Choosing operators to bound an ionization energy: 9 electrons in 6 orbitals of NiCH₃

NiCH₃. Its heavy atoms lie along y. Bond lengths in Å: Ni–C 1.90. We keep 9 electrons in 6 delocalized ROHF/def2-SVP orbitals of the doublet, named by their main parts, and freeze the other 28. Filled in the mean field: 1 = dxy(Ni), 2 = dyz(Ni), 3 = σ(Ni–C) − sd(Ni), 4 = σ(Ni–C) + sd(Ni). Half filled: 5 = dxz(Ni). Empty: 6 = σ*(Ni–C).

Let a_p and b_p remove an up and a down electron from orbital p, and E_pq = a_p†a_q + b_p†b_q. Then H = Σ h_pq E_pq + ½ Σ (pq|rs) (E_pq E_rs − δ_qr E_ps) is defined by these rounded integrals, with h_pq = h_qp and (pq|rs) = (qp|rs) = (rs|pq). Any others are set to zero. That can drop small repulsion integrals, apart from their mean field, which we add to h. With that and the rounding, this H is only a model of the active space. Energies are in millihartree.
h11 = −6443, h22 = −6471, h33 = −4907, h44 = −4517, h55 = −6445, h66 = −3328, h13 = 212, h14 = 173, h16 = −127, h25 = −5, h34 = 1290, h36 = −913, h46 = 792
(11|11) = 962, (11|22) = 894, (11|33) = 619, (11|44) = 590, (11|55) = 908, (11|66) = 430, (22|22) = 974, (22|33) = 620, (22|44) = 592, (22|55) = 914, (22|66) = 431, (33|33) = 593, (33|44) = 482, (33|55) = 598, (33|66) = 405, (44|44) = 454, (44|55) = 588, (44|66) = 359, (55|55) = 1006, (55|66) = 425, (66|66) = 337
(12|12) = 37, (13|13) = 21, (14|14) = 15, (15|15) = 37, (16|16) = 10, (23|23) = 16, (24|24) = 13, (25|25) = 38, (26|26) = 8, (34|34) = 128, (35|35) = 17, (36|36) = 99, (45|45) = 24, (46|46) = 55, (56|56) = 10
(11|13) = −43, (11|14) = −33, (11|16) = 24, (11|25) = 2, (11|34) = −227, (11|36) = 160, (11|46) = −120, (22|13) = −39, (22|14) = −30, (22|16) = 22, (22|34) = −230, (22|36) = 163, (22|46) = −120, (33|13) = −8, (33|14) = −7, (33|34) = −67, (33|36) = 20, (33|46) = −121, (44|13) = −15, (44|14) = −14, (44|16) = 9, (44|34) = −104, (44|36) = 63, (44|46) = −74, (55|13) = −42, (55|14) = −31, (55|16) = 23, (55|34) = −226, (55|36) = 161, (55|46) = −111, (66|13) = −3, (66|14) = −5, (66|34) = −36, (66|36) = 10, (66|46) = −58
(12|23) = −2, (12|24) = −2, (12|35) = −11, (12|45) = 14, (12|56) = −6, (13|14) = −5, (13|16) = 5, (13|25) = 9, (13|34) = 23, (13|36) = −20, (14|16) = −5, (14|25) = −4, (14|34) = 16, (14|36) = −14, (14|46) = 3, (15|23) = 9, (15|24) = −4, (15|26) = 5, (15|35) = −3, (15|45) = −2, (16|25) = 5, (16|34) = −14, (16|36) = 12, (23|24) = −8, (23|26) = 8, (23|45) = −2, (24|26) = −3, (34|36) = −104, (34|46) = 19, (35|45) = −17, (35|56) = 11, (36|46) = 3, (45|56) = −7

Let E₁ be the lowest energy of this finite-basis H for 9 electrons with total spin 1/2 (sector 1), and E₂ that for 8 electrons with total spin 0 (sector 2), in the same orbitals. To bound E₂ − E₁ we need both energies from both sides. ⟨H⟩ is linear in the moments γ_pq = ⟨E_pq⟩ and Γ(pq|rs) = ⟨E_pq E_rs⟩ − δ_qr γ_ps, the spin-free one- and two-electron reduced density matrices (RDMs). As H is real, we can take the state to be real, with γ_pq = γ_qp and Γ(pq|rs) = Γ(rs|pq) = Γ(qp|sr). Minimizing ⟨H⟩ over all values of the moments that meet a chosen set of necessary conditions is a semidefinite program, and gives a lower bound (the variational 2-RDM method, or bootstrap).

Our operators are the excitations E_pq, the triplet excitations M_pq = √6 b_p†a_q, the singlet pairs S_pq = b_q a_p + b_p a_q, the triplet pairs T_pq = √6 a_q a_p, the hole pairs S† and T†, and c_p = √2 a_p and c†. The square roots only clear fractions. Averaging a state over all directions of its spin leaves γ and Γ unchanged, so we always do so, for trial states too. Then γ and Γ determine the averages of our operators' products. Normal ordering gives
⟨E_pq†E_rs⟩ = δ_pr γ_qs + Γ(qp|rs)
⟨M_pq†M_rs⟩ = 3δ_pr γ_qs − Γ(qp|rs) − 2Γ(qs|rp)
⟨S_pq†S_rs⟩ = Γ(pr|qs) + Γ(ps|qr)
For holes, add 2δ_pq w_rs + 2δ_rs w_pq − δ_ps w_rq − δ_rq w_ps to each Γ(pq|rs), where w = δ − γ.

The N-representability conditions that we impose are:
- Sum rules, two for the number of electrons and one for the total spin: in sector 1, Σ γ_pp = 9, Σ_r Γ(pq|rr) = 8γ_pq and Σ Γ(pq|qp) = −24, and in sector 2, Σ γ_pp = 8, Σ_r Γ(pq|rr) = 7γ_pq and Σ_r Γ(pr|rq) = −2γ_pq.
- Box bounds: 0 ≤ γ_pp ≤ 2, 0 ≤ Γ(pp|qq) ≤ 4, and any other γ is within ±1 and Γ within ±2.
- ⟨A†A⟩ ≥ 0 for each single operator A above.
- The square O†O has ⟨O†O⟩ ≥ 0 for every real combination O of the operators in a chosen basis, so that their moment matrix ⟨A†B⟩ is positive semidefinite. It has a block for each type of operator, and the constant 1 counts as type E. Complete blocks give the P (S, T), Q (S†, T†) and G (E, M) conditions.

This H is small enough to diagonalize, so we do that first. To make a trial state for each sector, we take the main kets of its exact lowest state, and optimize and round their amplitudes. Each trial state, which we don't normalize, gives an upper bound. In its kets, pq creates the singlet pair a_p†b_q† + a_q†b_p†, pp creates a_p†b_p†, and a lone p creates a_p†.
ψ₁ = 50|11 22 33 44 5⟩ − 7|11 22 44 66 5⟩ + 5|11 22 33 46 5⟩ − 5|11 22 33 66 5⟩ + 3|11 22 33 45 6⟩ + 3|11 22 44 56 3⟩ + |13 22 44 66 5⟩
Its energy is U₁ ≈ −27530.007, and its correlation energy, counted from its first ket, is 20. The orbitals hold 2.00, 2.00, 1.96, 1.97, 1.00 and 0.08 electrons, each rounded separately.

ψ₂ = 100|11 22 33 55⟩ + 22|11 22 34 55⟩ − 17|11 22 33 44⟩ + 13|11 22 46 55⟩ − 12|11 22 44 55⟩ − 12|11 22 55 66⟩ + 4|11 22 33 46⟩ − 3|11 22 36 44⟩ − 3|11 33 44 55⟩ − 3|22 33 44 55⟩ − 2|11 22 34 66⟩ − |13 22 46 55⟩
Its energy is U₂ ≈ −27226.617. The orbitals hold 2.00, 2.00, 1.81, 0.19, 1.94 and 0.06 electrons. We also solve each sector with complete blocks beforehand, and use those bounds and the exact energies to decide when to stop.

Each sector's gap is its U minus its lower bound, a gain is a rise of that bound, and the window on E₂ − E₁ is the sum of the two gaps. We use one basis for both sectors. We start with the operators that come nearest to annihilating ψ₁:
Block E: all but the constant, E11, E22, E33, E44, E51, E52, E53, E54, E55, E61, E62, E63, E64 and E65
Block M: all but M51, M52, M53, M54, M55, M61, M62, M63, M64 and M65
Block S: S16, S26, S36, S46, S55, S56, S66
Block S†: all but S33†, S56† and S66†
Block T: T16, T26, T36, T46, T56
Block T†: all but T35†, T45† and T56†
Block c: c6
Block c†: all but c5† and c6†
The bounds are then −28537 and −28553.

At each step we look for single operators or groups of up to three that would rule out either sector's minimizer, and shortlist them by cheap estimates that use the trial states. We try each candidate by solving both sectors again, and keep the one that narrows the window most per operator. Those that we show or work through are picked afterwards: the winner, the best for each sector alone, and a sample that favours the better ones. We give each with the lowest eigenvalue that its block would have at each sector's minimizer. It can gain only where that is negative. Choices are made before rounding, and ties or very near ties are broken arbitrarily. Gains, losses and computed bounds follow from the rounded gaps, so a very small gain or loss shows as zero. Moments, matrix entries, weights and other diagnostics are each rounded from unrounded values, so they can disagree in the last digits, or show as zero when small. Numbers are computed in floating point unless they are called proved. Proved bounds are rounded outwards, and their differences come from the printed numbers. By the minimizer we mean the optimal moments, taken near their analytic centre if they aren't unique.

The dual solution is a certificate: it writes ⟨H⟩ as the bound plus nonnegative terms, such as weighted squares. A term's slack is its value in ψ, so the slacks add up to the gap and show where the bound, or ψ, falls short. In a tight certificate, an operator's square can therefore have a large weight only if the operator nearly annihilates ψ. A certificate's split into squares isn't unique, so squares that we quote in different places can come from different splits.

Step 1. The gaps are 1007 and 1326. We try 27 candidates, and show 6.
Sector 2. Slack in each block or other part of the certificate, leaving out any that rounds to zero: box bounds 1006, single operators 10, E 104, M 58, S 4, S† 96, T† 48.
Sector 2. Terms with most slack, taking at most one from each block: 149(2 − Γ(36|44)) has 288; 216(1 + γ46) has 202; 99(2 + Γ(36|36)) has 178.
The minimizer in sector 2 has Γ(16|36) = −2 (0.00 in ψ₂; coefficient 24 in ⟨H⟩, counting every term with this moment) and Γ(36|46) = −2 (−0.05 in ψ₂; coefficient 6 in ⟨H⟩). For A = M63, B = M16 and C = M46,
⟨A†A⟩ = 3γ33 − 2Γ(33|66) − Γ(36|63) = 2.97
⟨A†B⟩ = −3Γ(16|36) = 6, ⟨B†B⟩ = 3γ66 − 2Γ(11|66) − Γ(16|61) = 0.06
⟨A†C⟩ = −3Γ(36|46) = 6, ⟨B†C⟩ = −2Γ(14|66) − Γ(16|64) = 0.06, ⟨C†C⟩ = 3γ66 − 2Γ(44|66) − Γ(46|64) = 1.27
So O = A − 0.9B − 0.7C has ⟨O†O⟩ = −15, against 5.2 in ψ₂.
add | eigenvalue in sector 1 | in sector 2 | gain in sector 1 | in sector 2
E53 | −3.0 | −1.2 | 71 | 26
M53 | −7.2 | −7.3 | 105 | 355
M63 | −10 | −10 | 235 | 498
M64 | −8.6 | −8.1 | 112 | 414
S33 | −4.8 | −6.0 | 196 | 431
S33† | −4.4 | −4.3 | 301 | 207
We keep M63, which moves an electron from σ(Ni–C) − sd(Ni) to σ*(Ni–C) and flips its spin.

Step 2. The gaps are 772 and 828. We try 26 candidates, and show 9.
Sector 1. Slack by part: box bounds 282, single operators 265, E 8, M 211, S 4, S† 2.
Sector 1. Terms with most slack: the square of M63 + 0.4 M33 + 0.32 M66 − 0.28 M36 + … with weight 37 has 199; the square of T56† with weight 37 has 105.
The minimizer in sector 1 has Γ(35|56) = −2 (−0.07 in ψ₁; coefficient 22 in ⟨H⟩), Γ(36|55) = −1.38 (−0.05 in ψ₁; coefficient 322 in ⟨H⟩), Γ(33|55) = 2.01, Γ(35|53) = −0.54, Γ(55|66) = 2.09 and Γ(56|65) = −0.77. For O = S35 + S56,
⟨O†O⟩ = [Γ(33|55) + Γ(35|53)] + [Γ(55|66) + Γ(56|65)] + 2[Γ(35|56) + Γ(36|55)] = 1.47 + 1.32 − 6.76 = −3.97, against 0.80 in ψ₁.
add | eigenvalue 1 | eigenvalue 2 | gain 1 | gain 2
E11, E44, E64 | −1.8 | −3.8 | 188 | 282
E64 | −1.5 | −2.1 | 107 | 241
M55 | −7.6 | 0 | 95 | 0
M61 | −7.5 | −7.0 | 48 | 48
M64 | −4.7 | −7.2 | 114 | 214
S11, S22, S44 | −5.3 | −5.9 | 137 | 195
S35 | −2.0 | −0.19 | 42 | 6
S33† | −4.4 | −4.1 | 284 | 109
S56† | −5.5 | −4.2 | 135 | 216
We keep S33†, which puts a singlet pair into σ(Ni–C) − sd(Ni). The new certificate in sector 1 has S33† in the square of S34† − 0.99 S36† + 0.85 S33† − 0.67 S46† + …, with weight 76, and its cross terms with S33† supply −175 of the coefficient −208 of Γ(34|36) in ⟨H⟩.

Step 3. The gaps are 488 and 719. We try 27 candidates, and show 10.
Sector 1. Slack by part: box bounds 266, single operators 107, E 8, M 94, S 6, S† 7.
The minimizer in sector 2 has Γ(36|55) = −1.37 (0.10 in ψ₂; coefficient 322 in ⟨H⟩), γ36 = 0.43 (0.06 in ψ₂; coefficient −1826 in ⟨H⟩), Γ(55|66) = 0.92 (0.11 in ψ₂), γ33 = 1.50, γ66 = 0.49, Γ(33|55) = 2.59, Γ(35|53) = −1.11, Γ(35|56) = 0.53 and Γ(56|65) = −0.37. For O = M56 − 0.9 M53,
⟨O†O⟩ = [3γ66 − 2Γ(55|66) − Γ(56|65)] + 0.81[3γ33 − 2Γ(33|55) − Γ(35|53)] − 1.8[3γ36 − Γ(35|56) − 2Γ(36|55)] = 0.00 + 0.35 − 6.30 = −5.95, against 0.10 in ψ₂.
add | eigenvalue 1 | eigenvalue 2 | gain 1 | gain 2
E44, E63, E64 | −2.2 | −4.0 | 129 | 445
E44, E64 | −2.1 | −3.6 | 126 | 396
E64 | −1.7 | −2.2 | 123 | 354
M53 | −5.3 | −3.3 | 94 | 146
M55 | −8.2 | 0 | 85 | 0
M61 | −7.6 | −6.9 | 50 | 50
M62 | −7.5 | −6.9 | 43 | 44
S44 | −3.6 | −4.3 | 113 | 221
S66† | −7.0 | −5.7 | 202 | 139
T34 | −0.17 | −4.0 | 1 | 275
We keep E64, which moves an electron from σ(Ni–C) + sd(Ni) to σ*(Ni–C). The new certificate in sector 2 has E64 in the square of E34 + 0.6 E66 + 0.57 E64 + 0.33 E46 + …, with weight 145, and its cross terms with E64 supply all of the coefficient 55 of Γ(46|46) in ⟨H⟩.

Step 4. The gaps are 365 and 365. We try 26 candidates, and show 9.
Sector 1. Terms with most slack: the square of M63 − 0.74 M36 + 0.48 M66 + 0.43 M34 + … with weight 20 has 85; the square of E34 + 0.98 E64 + 0.71 E46 + 0.49 E43 + … with weight 41 has 74.
The minimizer in sector 1 has Γ(15|26) = −2 (0.00 in ψ₁; coefficient 10 in ⟨H⟩) and Γ(16|25) = −2 (0.00 in ψ₁; coefficient 10 in ⟨H⟩). For A = S12† and B = S56†,
⟨A†A⟩ = 2 − γ11 − γ22 + Γ(11|22) + Γ(12|21) = 0
⟨A†B⟩ = Γ(15|26) + Γ(16|25) = −4, ⟨B†B⟩ = 2 − γ55 − γ66 + Γ(55|66) + Γ(56|65) = 0.30
So O = A + B has ⟨O†O⟩ = −7.7, against 1.0 in ψ₁.
add | eigenvalue 1 | eigenvalue 2 | gain 1 | gain 2
E51 | −2.1 | −1.7 | 22 | 20
E62 | −2.4 | −2.2 | 34 | 32
M51 | −6.4 | −5.2 | 32 | 32
M61 | −7.3 | −6.8 | 49 | 49
M62 | −7.2 | −6.6 | 43 | 40
S11, S22 | −3.5 | −3.9 | 35 | 35
S12, S35, S45 | −4.5 | −2.9 | 113 | 41
S33 | −0.12 | −0.64 | 7 | 34
S56† | −5.5 | −3.9 | 139 | 87
We keep S56†, which puts a singlet pair into dxz(Ni) and σ*(Ni–C).

Step 5. The gaps are 225.5 and 277.8. We try 26 candidates, and show 7.
Sector 2. Terms with most slack: the square of M46 − 0.99 M63 + 0.99 M43 + 0.84 M36 + … with weight 16 has 132; the square of E34 + 0.67 E66 − 0.56 E36 + 0.52 E64 + … with weight 130 has 53.
The minimizer in sector 2 has Γ(55|55) = 0.40 (1.94 in ψ₂) and Γ(36|55) = −0.40 (0.10 in ψ₂; coefficient 322 in ⟨H⟩). For A = E36, B = E33 and C = E55,
⟨A†A⟩ = γ66 + Γ(36|63) = 0.40
⟨A†B⟩ = γ36 + Γ(33|36) = 0.80, ⟨B†B⟩ = γ33 + Γ(33|33) = 2.00
⟨A†C⟩ = Γ(36|55) = −0.40, ⟨B†C⟩ = Γ(33|55) = 1.52, ⟨C†C⟩ = γ55 + Γ(55|55) = 1.60
So O = A − 0.8B + 0.7C has ⟨O†O⟩ = −1.1, against 0.32 in ψ₂.
add | eigenvalue 1 | eigenvalue 2 | gain 1 | gain 2
E33, E55 | −1.2 | −1.0 | 92.9 | 83.4
E44, E55 | −1.4 | −1.1 | 98.2 | 97.7
E44, E55, E63 | −1.7 | −1.6 | 111.9 | 138.1
S22 | −2.0 | −2.3 | 15.6 | 15.4
S66† | −5.7 | −4.8 | 110.9 | 44.7
T34 | 0.54 | −1.0 | 0.0 | 37.6
T35†, T56† | −1.7 | −0.88 | 22.2 | 12.4
We keep S66†, which puts a singlet pair into σ*(Ni–C).

Step 6. The gaps are 114.6 and 233.1. We try 23 candidates, and show 7.
The minimizer in sector 1 has γ44 = 0.736 (1.97 in ψ₁), Γ(34|46) = −0.392 (0.05 in ψ₁; coefficient 38 in ⟨H⟩), γ34 = 0.16, γ46 = 0.34, Γ(34|43) = −0.375 and Γ(46|64) = −0.14. For O = E34 + 0.9 E64 − 0.4,
⟨O†O⟩ = [γ44 + Γ(34|43)] + 0.81[γ44 + Γ(46|64)] + 0.16 + 1.8Γ(34|46) − 0.8γ34 − 0.72γ46 = 0.361 + 0.483 + 0.160 − 0.706 − 0.128 − 0.245 = −0.075, against 1.8 in ψ₁.
add | eigenvalue 1 | eigenvalue 2 | gain 1 | gain 2
1 | −0.37 | −0.15 | 42.0 | 1.5
E44, E55 | −1.2 | −1.2 | 82.8 | 122.7
E55 | −0.92 | −0.59 | 64.7 | 26.9
E65 | −0.27 | 0 | 6.5 | 0.0
M65 | −0.00013 | −0.29 | 0.0 | 1.5
S13 | −0.00059 | −0.051 | 0.1 | 1.9
T34 | −0.41 | −1.3 | 4.7 | 62.0
We keep E44 and E55.

Step 7. The gaps are 31.8 and 110.4. We try 24 candidates, and show 6.
The minimizer in sector 2 has Γ(33|36) = 0.63 (0.01 in ψ₂; coefficient 40 in ⟨H⟩) and Γ(33|33) = 0.91 (1.73 in ψ₂). For A = E33, B = E36 and C = E55,
⟨A†A⟩ = γ33 + Γ(33|33) = 2.30
⟨A†B⟩ = γ36 + Γ(33|36) = 1.12, ⟨B†B⟩ = γ66 + Γ(36|63) = 0.64
⟨A†C⟩ = Γ(33|55) = 2.46, ⟨B†C⟩ = Γ(36|55) = 0.19, ⟨C†C⟩ = γ55 + Γ(55|55) = 2.23
So O = A − 0.8B − 0.8C has ⟨O†O⟩ = −1.3, against 0.46 in ψ₂.
add | eigenvalue 1 | eigenvalue 2 | gain 1 | gain 2
E22 | −0.36 | −0.080 | 7.5 | 0.8
E33 | −0.17 | −0.80 | 2.2 | 54.3
E52 | −0.66 | −0.33 | 0.3 | 0.8
E54 | −0.49 | −0.73 | 2.1 | 1.2
M54 | −0.45 | −0.0039 | 0.9 | 0.0
S33 | −0.074 | −0.70 | 2.4 | 51.2
We keep E33, which counts the electrons in σ(Ni–C) − sd(Ni). To see why E33 and E55 go together, note that E33|11 22 33 55⟩ = E55|11 22 33 55⟩. So this ket of ψ₂ is annihilated by E33 − E55. Its square averages to 0.40 in ψ₂, against 3.5 for E33 alone. The new certificate in sector 2 has E33 in the square of E66 − 0.85 E36 − 0.62 E55 + 0.55 E33 + …, with weight 57.

Step 8. The gaps are 29.64 and 56.1. We try 21 candidates, and show 9.
The minimizer in sector 2 has Γ(25|46) = 0.51 (0.00 in ψ₂; coefficient 0 in ⟨H⟩), γ22 = 1.52 (2.00 in ψ₂), γ66 = 0.27, Γ(25|52) = −1.19 and Γ(46|64) = −0.12. For O = E46 − 0.8 E52,
⟨O†O⟩ = [γ66 + Γ(46|64)] + 0.64[γ22 + Γ(25|52)] − 1.6Γ(25|46) = 0.15 + 0.21 − 0.82 = −0.46, against 0.12 in ψ₂.
add | eigenvalue 1 | eigenvalue 2 | gain 1 | gain 2
1 | −0.041 | −0.058 | 12.93 | 18.4
E11 | −0.071 | −0.090 | 8.41 | 13.6
E22 | −0.21 | −0.26 | 10.20 | 15.5
E52 | −0.50 | −0.49 | 0.39 | 0.9
E63 | −0.16 | −0.22 | 3.90 | 23.2
M52 | −0.56 | −0.44 | 0.25 | 0.2
M53 | −0.40 | −0.23 | 0.13 | 2.7
M64 | −0.14 | −0.068 | 1.51 | 0.5
T24, T35 | 0.27 | −0.36 | 0.00 | 0.2
We keep the constant.

Step 9. The gaps are 16.71 and 37.7. We try 25 candidates, and show 7.
Sector 1. Terms with most slack: the square of E66 + 0.78 E33 − 0.72 E36 − 2.81 + … with weight 107 has 5.8; the square of S33† + 0.78 S44† + 0.45 S55† + 0.44 S11† + … with weight 22 has 2.5; the square of M36 − 0.23 M44 + 0.18 M66 − 0.17 M63 + … with weight 46 has 1.5.
Sector 2. Slack by part: E 24.2, M 5.6, S 0.2, S† 7.6, T 0.1.
Sector 2. Terms with most slack: the square of E66 − 0.7 E36 + 0.61 E34 − 1.37 + … with weight 164 has 23; the square of S33† + 0.84 S34† + 0.56 S44† + 0.54 S55† + … with weight 28 has 6.
The minimizer in sector 1 has Γ(46|46) = −0.37 (−0.19 in ψ₁; coefficient 55 in ⟨H⟩) and Γ(36|46) = 0.14 (0.00 in ψ₁; coefficient 6 in ⟨H⟩). For A = M46, B = M64 and C = M63,
⟨A†A⟩ = 3γ66 − 2Γ(44|66) − Γ(46|64) = 0.200
⟨A†B⟩ = −3Γ(46|46) = 1.10, ⟨B†B⟩ = 3γ44 − 2Γ(44|66) − Γ(46|64) = 5.35
⟨A†C⟩ = −3Γ(36|46) = −0.42, ⟨B†C⟩ = 3γ34 − 2Γ(34|66) − Γ(36|64) = 0.13, ⟨C†C⟩ = 3γ33 − 2Γ(33|66) − Γ(36|63) = 5.45
So O = A − 0.2B + 0.1C has ⟨O†O⟩ = −0.061, against 0.13 in ψ₁.
add | eigenvalue 1 | eigenvalue 2 | gain 1 | gain 2
E61 | −0.0013 | −0.0077 | 0.14 | 0.6
E63 | −0.058 | −0.14 | 4.21 | 22.8
M64 | −0.15 | −0.034 | 2.10 | 0.0
S13 | −0.0025 | −0.0014 | 0.06 | 0.0
S33 | −0.046 | −0.14 | 1.20 | 7.2
S33, S34, S44 | −0.22 | −0.16 | 4.92 | 9.1
T45†, T56† | −0.039 | −0.091 | 0.26 | 1.0
We keep E63, which moves an electron from σ(Ni–C) − sd(Ni) to σ*(Ni–C). The new certificate in sector 2 has E63 in the square of E66 − 0.82 E36 − 0.24 E63 − 1.27 + …, with weight 149, and its cross terms with E63 supply 58 of the coefficient 99 of Γ(36|36) in ⟨H⟩.

Step 10. The gaps are 12.50 and 14.89. We try 27 candidates, and show 10.
Sector 2. Slack by part: E 10.6, M 0.6, S 0.2, S† 3.0, T 0.4, T† 0.1.
The minimizer in sector 1 has Γ(46|46) = −0.35 (−0.19 in ψ₁; coefficient 55 in ⟨H⟩), Γ(66|66) = 0.028 (0.058 in ψ₁), Γ(33|33) = 1.89, Γ(34|34) = 0.04, Γ(36|36) = −0.27 and Γ(44|44) = 1.84. For O = S66 + 0.2 S44 + 0.1 S33,
⟨O†O⟩ = 2Γ(66|66) + 0.08Γ(44|44) + 0.02Γ(33|33) + 0.8Γ(46|46) + 0.4Γ(36|36) + 0.08Γ(34|34) = 0.056 + 0.147 + 0.038 − 0.280 − 0.108 + 0.003 = −0.144, against 0.054 in ψ₁.
add | eigenvalue 1 | eigenvalue 2 | gain 1 | gain 2
E53 | −0.084 | −0.0013 | 1.05 | 0.00
E61 | −0.0023 | −0.010 | 0.29 | 1.05
E65 | −0.00066 | −0.000086 | 0.00 | 0.00
M55 | −0.092 | 0 | 2.32 | 0.00
S33, S44 | −0.15 | −0.066 | 3.19 | 3.48
S34, S44 | −0.10 | −0.11 | 1.22 | 3.67
S44 | −0.10 | −0.058 | 1.22 | 2.07
T14 | 0.091 | −0.0067 | 0.00 | 0.11
T14, T34 | 0.089 | −0.027 | 0.00 | 0.41
T34 | 0.092 | −0.018 | 0.00 | 0.28
We keep S33 and S44. Note that S46|11 22 46 55⟩ = S33|11 22 33 55⟩. These kets have amplitudes 13 and 100 in ψ₂, so they cancel in S46 − 0.13 S33. Its square averages to 0.010 in ψ₂, against 0.065 for S46 alone. The new certificate in sector 2 has S33 in the square of S36 + 0.55 S46 − 0.47 S66 − 0.12 S33 + …, with weight 58.

Step 11. The gaps are 9.31 and 11.41. We try 26 candidates, and show 7.
Sector 1. Slack by part: single operators 0.4, E 4.4, M 0.6, S 0.6, S† 3.2, T† 0.1.
Sector 1. Terms with most slack: the square of E36 − E66 − 0.69 E33 + 2.93 + … with weight 80 has 2.7; the square of S35† − 0.6 S45† + 0.46 S12† + 0.31 S56† + … with weight 35 has 2.3; the square of S66 − 0.42 S36 + 0.14 S33 + 0.13 S44 + … with weight 35 has 0.6.
The minimizer in sector 2 has Γ(55|66) = 0.135 (0.105 in ψ₂) and Γ(46|55) = −0.076 (−0.104 in ψ₂; coefficient −222 in ⟨H⟩). For A = M56 and B = M54,
⟨A†A⟩ = 3γ66 − 2Γ(55|66) − Γ(56|65) = 0.040
⟨A†B⟩ = 3γ46 − Γ(45|56) − 2Γ(46|55) = −0.165, ⟨B†B⟩ = 3γ44 − 2Γ(44|55) − Γ(45|54) = 0.46
So O = A + 0.3B has ⟨O†O⟩ = −0.018, against 0.0090 in ψ₂.
add | eigenvalue 1 | eigenvalue 2 | gain 1 | gain 2
E54 | −0.060 | −0.0010 | 0.77 | 0.00
E61 | −0.0036 | −0.013 | 0.29 | 1.02
M54 | 0 | −0.019 | 0.00 | 0.03
M55 | −0.092 | 0 | 1.91 | 0.00
S34 | −0.0035 | −0.054 | 0.07 | 1.29
T13 | 0.073 | −0.0076 | 0.00 | 0.13
T34 | 0.061 | −0.020 | 0.00 | 0.29
We keep M55, which flips the spin in dxz(Ni). The new certificate in sector 1 has M55 in the square of M36 + 0.35 M66 − 0.33 M44 − 0.12 M55 − 0.11 M63 + …, with weight 30, and its cross terms with M55 supply 13 of the coefficient 22 of Γ(35|56) in ⟨H⟩.

Step 12. The gaps are 7.40 and 11.41. We try 24 candidates, and show 7.
The minimizer in sector 2 has Γ(36|46) = −0.089 (−0.05 in ψ₂; coefficient 6 in ⟨H⟩), Γ(34|43) = −0.11 (0.03 in ψ₂; coefficient 128 in ⟨H⟩), Γ(33|44) = 0.46, Γ(34|44) = −0.085, Γ(44|44) = 0.20, Γ(46|46) = −0.002 and Γ(66|66) = 0.037. For O = S66 + 0.6 S34 + 0.2 S44,
⟨O†O⟩ = 2Γ(66|66) + 0.36[Γ(33|44) + Γ(34|43)] + 0.08Γ(44|44) + 2.4Γ(36|46) + 0.8Γ(46|46) + 0.48Γ(34|44) = 0.074 + 0.126 + 0.016 − 0.214 − 0.002 − 0.041 = −0.041, against 0.015 in ψ₂.
add | eigenvalue 1 | eigenvalue 2 | gain 1 | gain 2
E53, E54 | −0.077 | −0.023 | 1.06 | 0.01
E61 | −0.0046 | −0.013 | 0.31 | 1.02
M64 | −0.026 | −0.026 | 0.29 | 0.06
S11 | −0.0019 | −0.010 | 0.04 | 0.20
S34 | −0.0029 | −0.054 | 0.05 | 1.29
T14 | 0.053 | −0.0067 | 0.00 | 0.13
T56† | −0.0060 | −0.040 | 0.06 | 0.21
We keep S34, which takes a singlet pair from σ(Ni–C) − sd(Ni) and σ(Ni–C) + sd(Ni).

Step 13. The gaps are 7.35 and 10.12. We try 25 candidates, and show 10.
The minimizer in sector 1 has Γ(56|65) = −0.115 (−0.01 in ψ₁; coefficient 10 in ⟨H⟩), γ33 = 1.92, γ36 = −0.052, γ66 = 0.115, Γ(35|53) = −0.99 and Γ(35|56) = −0.114. For O = E56 + 0.2 E53,
⟨O†O⟩ = [γ66 + Γ(56|65)] + 0.04[γ33 + Γ(35|53)] + 0.4[γ36 + Γ(35|56)] = 0.000 + 0.037 − 0.066 = −0.029, against 0.057 in ψ₁.
add | eigenvalue 1 | eigenvalue 2 | gain 1 | gain 2
E53 | −0.028 | −0.0083 | 0.26 | 0.00
E54 | −0.051 | −0.00086 | 0.44 | 0.00
E61 | −0.0044 | −0.014 | 0.29 | 1.14
M64 | −0.027 | −0.046 | 0.31 | 0.12
S13 | −0.011 | −0.012 | 0.24 | 0.47
S14 | −0.00069 | −0.030 | 0.01 | 0.17
T13, T14, T34 | 0.040 | −0.022 | 0.00 | 0.37
T13, T34 | 0.043 | −0.017 | 0.00 | 0.31
T35†, T45† | −0.021 | −0.022 | 0.14 | 0.49
T45†, T56† | −0.039 | −0.026 | 0.22 | 0.28
We keep E61, which moves an electron from dxy(Ni) to σ*(Ni–C).

Step 14. The gaps are 7.06 and 8.98. We try 24 candidates, and show 9.
Sector 2. Terms with most slack: the square of E36 − 0.99 E66 − 0.79 E34 + 1.28 + … with weight 103 has 5.8; the square of S33† + 0.81 S55† + 0.66 S34† + 0.59 S22† + … with weight 23 has 1.3.
The minimizer in sector 1 has Γ(56|65) = −0.114 (−0.01 in ψ₁; coefficient 10 in ⟨H⟩), γ44 = 1.90, γ46 = 0.17, γ66 = 0.114, Γ(45|54) = −0.98 and Γ(45|56) = 0.05. For O = E56 − 0.2 E54,
⟨O†O⟩ = [γ66 + Γ(56|65)] + 0.04[γ44 + Γ(45|54)] − 0.4[γ46 + Γ(45|56)] = 0.000 + 0.037 − 0.088 = −0.051, against 0.044 in ψ₁.
add | eigenvalue 1 | eigenvalue 2 | gain 1 | gain 2
E51 | −0.0026 | −0.010 | 0.01 | 0.01
E51, E53, E54 | −0.080 | −0.022 | 1.09 | 0.02
E54 | −0.055 | −0.013 | 0.48 | 0.01
E62 | −0.00067 | −0.0026 | 0.01 | 0.02
M53 | −0.000091 | −0.074 | 0.00 | 0.29
M62 | −0.00058 | −0.0076 | 0.00 | 0.03
M64 | −0.030 | −0.046 | 0.35 | 0.13
S13 | −0.0053 | −0.0031 | 0.13 | 0.13
S22 | −0.0010 | −0.0063 | 0.03 | 0.11
We keep E54, which moves an electron from σ(Ni–C) + sd(Ni) to dxz(Ni). Note that E56|11 22 33 46 5⟩ = E54|11 22 33 44 5⟩ and E56|11 22 33 45 6⟩ = E54|11 22 33 44 5⟩. In ψ₁, |11 22 33 46 5⟩, |11 22 33 45 6⟩ and |11 22 33 44 5⟩ have amplitudes 5, 3 and 50, so they cancel in E56 − 0.16 E54. Its square averages to 0.043 in ψ₁, against 0.067 for E56 alone. The new certificate in sector 1 has E54 in the square of E56 − 0.21 E23 − 0.16 E54 − 0.12 E26 + …, with weight 15, and its cross terms with E54 supply −4.7 of the coefficient −14 of Γ(45|56) in ⟨H⟩.

With 16 operators added, the gaps are 6.58 and 8.97. We stop here to keep the program small. Complete blocks would leave 5.65 and 7.71. This is what each of the earlier choices is now worth:
operators | loss in sector 1 if removed | in sector 2
M63 | 1.31 | 0.01
S33† | 21.92 | 40.1
E64 | 1.04 | 3.38
S56† | 23.30 | 23.0
S66† | 26.2 | 23.3
E44, E55 | 45.8 | 128.3
E33 | 4.40 | 29.8
1 | 11.16 | 11.86
E63 | 2.93 | 18.69
S33, S44 | 2.81 | 3.91
M55 | 1.59 | 0.00
S34 | 0.04 | 1.41
E61 | 0.33 | 1.15

The sum-of-squares certificate for the conditions that we chose, rounded to rational numbers and verified in exact arithmetic, proves E₁ ≥ −27536.60. These are some of its main squares:
weight | operator | slack
86 | E66 − 0.92 E36 + 0.68 E33 − 2.69 + … | 2.5
32 | M36 − 0.33 M44 + 0.3 M66 + 0.3 M43 + … | 0.8
30 | S66 − 0.35 S36 − 0.14 S46 + 0.14 S33 + … | 0.6
16 | E34 − 0.72 E43 − 0.37 E36 + 0.33 E44 + … | 0.3
Since E36 puts an electron into the nearly full σ(Ni–C) − sd(Ni), it nearly annihilates ψ₁, and its square averages to only 0.041 there.

The sum-of-squares certificate for the conditions that we chose, rounded to rational numbers and verified in exact arithmetic, proves E₂ ≥ −27235.59. These are some of its main squares:
weight | operator | slack
113 | E66 − 0.87 E36 + 0.74 E34 − 1.24 + … | 5.3
71 | S34† + 0.81 S33† − 0.43 S36† + 0.31 S44† + … | 0.3
27 | E46 − 0.84 E36 + 0.64 E44 + 0.35 E34 + … | 0.8
23 | S55† + 0.37 S33† + 0.3 S44† + 0.25 S11† + … | 0.7
Since E36 takes an electron from the nearly empty σ*(Ni–C), it nearly annihilates ψ₂, and its square averages to only 0.056 there.

With the trial states, we have proved −27536.60 ≤ E₁ ≤ −27530.00 and −27235.59 ≤ E₂ ≤ −27226.61, and so 294.41 ≤ E₂ − E₁ ≤ 309.99. In particular, sector 1 is the lower. This holds for this rounded H, and is not a bound for the real molecule. Our earlier diagonalization gave E₂ − E₁ ≈ 303.04.